Delsarte–Yudin bounds for 54 particles on the sphere S⁶ with the harmonic contact repulsion max(0, 1 − r/1.4)²

N = 54 classical particles lie on the unit sphere in ℝ⁷, and r is the chord between two. The energy E sums max(0, 1 − r/1.4)² over all 1431 pairs, and E₀ is its minimum. Particles may coincide.

Bounds are rounded outwards (lower ones down, upper ones up). Gaps and the slack on the trial come from the printed bounds.

Write max(0, 1 − r/1.4)² as f(t), with t = x·y = 1 − r²/2. The zonal polynomials of S⁶ are P₁ = t, P₂ = (7t² − 1)/6, P₃ = (3t³ − t)/2, P₄ = (33t⁴ − 18t² + 1)/16, P₅ = (143t⁵ − 110t³ + 15t)/48, … By the addition theorem, each structure factor S_k = 1 + (1/27) Σ_pairs P_k(t) is a sum of squares. For h = Σ c_k P_k,
E = 1458 c₀ − 27 h(1) + Σ_pairs (f − h) + 27 Σ_(k≥1) c_k S_k,
so E₀ ≥ 1458 c₀ − 27 h(1) if h ≤ f and c₁, c₂, … ≥ 0. Numerically f = 0.0254 + 0.104 P₁ + 0.188 P₂ + 0.187 P₃ + 0.101 P₄ + 0.0320 P₅ + 0.0353 P₆ + 0.0544 P₇ + 0.0338 P₈ + 0.00510 P₉ + 0.0125 P₁₀ + 0.0306 P₁₁ + 0.0192 P₁₂ − 0.00163 P₁₃ + 0.00472 P₁₄ + … The negative P₁₃ term rules out h = f.

Linear programs find h, and interval arithmetic proves h ≤ f. The dual optimum (uncertified) gives a particle w partners at each contact point t, and its first negative S_k shows the least degree worth trying next. Up to degree 1 nothing beats h = 0 noticeably.
degree | t (w) with w ≥ 0.01 | f(t) | lower bound | next S_k ≤ −0.002 (k ≤ 14) | seconds
2 | −1 (6.1), 0.11 (46.9) | 0, 0.002 | 2.7 | S₃ = −7.6 | 0.07
3 | −0.424 (23.1), 0.293 (29.9) | 0, 0.023 | 18.36 | S₄ = −1.3 | 0.04
4 | −1 (0.16), −0.464 (19), 0.182 (29.4), 0.579 (4.5) | 0, 0, 0.007, 0.119 | 20.315 | S₇ = −0.37 | 0.07
7 | −0.782 (0.76), −0.452 (18.4), 0.17 (28.1), 0.543 (5.7) | 0, 0, 0.006, 0.101 | 20.387 | – | 0.05

The best of 300 descents has, numerically, 54 inequivalent sites, with t from −0.788 to 0.641. Its S_k start 0.00012, 0.00063, 0.0021, 0.026, 1.8, 1.3, 0.58, 0.99, 1.2, 0.95, 0.88, 1.0, 1.0, 1.0. Its verified energy gives 20.387 ≤ E₀ ≤ 21.028. Random positions average 36.30, so the correlation energy (the amount that the upper bound saves) is 15.27. Relative to the correlation energy, the gap is 120% at degree 2, 17% at 3, 4.7% at 4 and 4.2% at 7.

A short certificate is exactly
h = 0.023959 + 0.10247 P₁ + 0.18095 P₂ + 0.1684 P₃ + 0.06596 P₄,
with h ≤ f proved on 17 subintervals. It has h(1) = 0.541739 against f(1) = 1, so E₀ ≥ 20.305. Its slack on the trial is 0.723. From unrounded values, the S_k supply 8.2% of that, including S₄ (6.4%). The table shares out the rest, assigning the trial's pairs to the nearest local minimum of f − h.
t | P₁, P₂, P₃, P₄ | f | h | pairs | share of slack
−1 | −1, 1, −1, 1 | 0 | −0.000001 | 9 | 3.0%
−0.464 | −0.464, 0.085, 0.082, −0.084 | 0 | −0.000008 | 531 | 39.4%
0.182 | 0.182, −0.128, −0.082, 0.027 | 0.007462 | 0.007455 | 712 | 41.4%
0.579 | 0.579, 0.224, 0.002, −0.083 | 0.118727 | 0.118717 | 179 | 8.0%

The same h gives E₀ ≥ 0.0119795N² − 0.2708695N for every N.
N | lower | upper
52 | 18.307 | 18.980
53 | 19.294 | 19.995
54 | 20.305 | 21.028
55 | 21.340 | 22.098
56 | 22.399 | 23.178